Overlapping pair projectors on a graph of six sites and six bonds

Each site has d states, and Pᵢⱼ projects two sites on the pair state (i,j) = Σₖ|kk⟩/√d. Enclose the lowest eigenvalue E₀ of
  (a) H = −3P₁₂ − 3P₂₃ − P₂₄ − 3P₂₅ − 2P₄₅ − P₅₆, with d = 5
  (b) H = −P₁₂ − P₂₃ − 2P₂₄ − 2P₂₅ − 2P₄₅ − P₅₆, with d = 3
  (c) H = −P₁₂ − P₂₃ − P₂₄ − P₂₅ − P₄₅ − P₅₆, with d = 3
  (d) H = −4P₁₂ − 4P₂₃ − 3P₂₄ − 2P₂₅ − 2P₄₅ − 3P₅₆, with d = 3

Bounds, including intermediate ones, are rounded outwards (lower ones down, upper ones up). Percentages come from the rounded numbers as printed.

(a) Giving each term its own lowest eigenvalue, E₀ ≥ −13. Two projectors that share a site obey PP′P = P/d², so their ranges overlap by 1/d. Divide each bond's coupling into weights w for its two ends. Around one site, Σ wP is then at most the top eigenvalue of the Gram matrix with diagonal w and other entries √(ww′)/d. That matrix is diagonal plus rank one, so a number λ, no less than any w, is at least that eigenvalue if Σ w/(dλ − (d − 1)w) ≤ 1. Split −H into the left sides of
  3P₁₂ + 3P₂₃ + P₂₄ + 2P₂₅ ≤ 3.97, as 3/7.85 + 3/7.85 + 1/15.85 + 2/11.85 ≤ 0.9962
  P₂₅ + 2P₄₅ + P₅₆ ≤ 2.17, as 1/6.85 + 2/2.85 + 1/6.85 ≤ 0.9938
So E₀ ≥ −6.14.

For an upper bound, take 3a + 2b + c with a = (1,2)(3,6)(4,5), b = (1,6)(2,3)(4,5), c = (1,4)(2,5)(3,6). Two such products, drawn together, form loops, and overlap by d^(loops − pairs). Pᵢⱼ multiplies that by 1 if i and j are an odd number of steps apart on a loop, by 1/d if an even number, and by 1/d² if on different loops. So
  ⟨a|H|a⟩ = −(5 + 8/25) = −133/25
  ⟨a|b⟩ = 1/5, ⟨a|H|b⟩ = −(1/5)(8 + 5/25) = −41/25
  ⟨a|c⟩ = 1/5, ⟨a|H|c⟩ = −(1/5)(8 + 1/5 + 4/25) = −209/125
  ⟨b|H|b⟩ = −(5 + 8/25) = −133/25
  ⟨b|c⟩ = 1/25, ⟨b|H|c⟩ = −(1/25)(12 + 1/5) = −61/125
  ⟨c|H|c⟩ = −(3 + 10/25) = −17/5
and ⟨H⟩ = [9·(−133/25) + 12·(−41/25) + 6·(−209/125) + 4·(−133/25) + 4·(−61/125) − 17/5]/[9 + 12·(1/5) + 6·(1/5) + 4 + 4·(1/25) + 1] = −3257/555 ≤ −5.8684.

Hence −6.14 ≤ E₀ ≤ −5.8684, a gap of 5.1% of the trial energy's depth below the spectrum's mean (at −13/25).

(b) Term by term, E₀ ≥ −9. Split −H into the left sides of
  P₁₂ + P₂₃ + (3/2)P₂₄ + P₂₅ ≤ 2.3, as 1/4.9 + 1/4.9 + 1.5/3.9 + 1/4.9 ≤ 0.9969
  (1/2)P₂₄ + (1/2)P₄₅ ≤ 2/3, as 0.5/1 + 0.5/1 = 1
  P₂₅ + (3/2)P₄₅ + P₅₆ ≤ 2, as 1/4 + 1.5/3 + 1/4 = 1
So E₀ ≥ −149/30 ≥ −4.9667.

For an upper bound, take 2a + 2b + c with a = (1,2)(3,6)(4,5), b = (1,3)(2,4)(5,6), c = (1,4)(2,5)(3,6). So
  ⟨a|H|a⟩ = −(3 + 6/9) = −11/3
  ⟨a|b⟩ = 1/9, ⟨a|H|b⟩ = −(1/9)(6 + 3/3) = −7/9
  ⟨a|c⟩ = 1/3, ⟨a|H|c⟩ = −(1/3)(5 + 2/3 + 2/9) = −53/27
  ⟨b|H|b⟩ = −(3 + 6/9) = −11/3
  ⟨b|c⟩ = 1/9, ⟨b|H|c⟩ = −(1/9)(6 + 3/3) = −7/9
  ⟨c|H|c⟩ = −(2 + 7/9) = −25/9
and ⟨H⟩ = [4·(−11/3) + 8·(−7/9) + 4·(−53/27) + 4·(−11/3) + 4·(−7/9) − 25/9]/[4 + 8·(1/9) + 4·(1/3) + 4 + 4·(1/9) + 1] = −1331/315 ≤ −4.2253.

Hence −4.9667 ≤ E₀ ≤ −4.2253, a gap of 23% of the trial energy's depth below the spectrum's mean (at −1). Numerically (uncertified) E₀ ≈ −4.6266, so the upper bound has 54% of the slack.

(c) Term by term, E₀ ≥ −6. Split −H into the left sides of
  P₁₂ + P₂₃ + P₂₄ + (1/2)P₂₅ ≤ 1.8, as 1/3.4 + 1/3.4 + 1/3.4 + 0.5/4.4 ≤ 0.9960
  (1/2)P₂₅ + P₄₅ + P₅₆ ≤ 1.46, as 0.5/3.38 + 1/2.38 + 1/2.38 ≤ 0.9883
So E₀ ≥ −3.26.

For an upper bound, take a + b + c with a = (1,2)(3,4)(5,6), b = (1,6)(2,3)(4,5), c = (1,3)(2,4)(5,6). So
  ⟨a|H|a⟩ = −(2 + 4/9) = −22/9
  ⟨a|b⟩ = 1/9, ⟨a|H|b⟩ = −(1/9)(5 + 1/3) = −16/27
  ⟨a|c⟩ = 1/3, ⟨a|H|c⟩ = −(1/3)(3 + 1/3 + 2/9) = −32/27
  ⟨b|H|b⟩ = −(2 + 4/9) = −22/9
  ⟨b|c⟩ = 1/9, ⟨b|H|c⟩ = −(1/9)(4 + 2/3) = −14/27
  ⟨c|H|c⟩ = −(2 + 4/9) = −22/9
and ⟨H⟩ = [−22/9 + 2·(−16/27) + 2·(−32/27) − 22/9 + 2·(−14/27) − 22/9]/[1 + 2·(1/9) + 2·(1/3) + 1 + 2·(1/9) + 1] = −322/111 ≤ −2.9009.

Hence −3.26 ≤ E₀ ≤ −2.9009, a gap of 16% of the trial energy's depth below the spectrum's mean (at −2/3). Numerically E₀ ≈ −3.1694, so the upper bound has 75% of the slack.

(d) Term by term, E₀ ≥ −18. Split −H into the left sides of
  4P₁₂ + 4P₂₃ + 3P₂₄ + P₂₅ ≤ 6.4, as 4/11.2 + 4/11.2 + 3/13.2 + 1/17.2 ≤ 0.9997
  P₂₅ + 2P₄₅ + 3P₅₆ ≤ 3.67, as 1/9.01 + 2/7.01 + 3/5.01 ≤ 0.9951
So E₀ ≥ −10.07.

For an upper bound, take 2a + 2b + c with a = (1,2)(3,4)(5,6), b = (1,4)(2,3)(5,6), c = (1,3)(2,4)(5,6). So
  ⟨a|H|a⟩ = −(7 + 11/9) = −74/9
  ⟨a|b⟩ = 1/3, ⟨a|H|b⟩ = −(1/3)(11 + 3/3 + 4/9) = −112/27
  ⟨a|c⟩ = 1/3, ⟨a|H|c⟩ = −(1/3)(10 + 4/3 + 4/9) = −106/27
  ⟨b|H|b⟩ = −(7 + 11/9) = −74/9
  ⟨b|c⟩ = 1/3, ⟨b|H|c⟩ = −(1/3)(10 + 4/3 + 4/9) = −106/27
  ⟨c|H|c⟩ = −(6 + 12/9) = −22/3
and ⟨H⟩ = [4·(−74/9) + 8·(−112/27) + 4·(−106/27) + 4·(−74/9) + 4·(−106/27) − 22/3]/[4 + 8·(1/3) + 4·(1/3) + 4 + 4·(1/3) + 1] = −3718/387 ≤ −9.6072.

Hence −10.07 ≤ E₀ ≤ −9.6072, a gap of 6.1% of the trial energy's depth below the spectrum's mean (at −2). Numerically E₀ ≈ −9.9603, so the upper bound has 76% of the slack.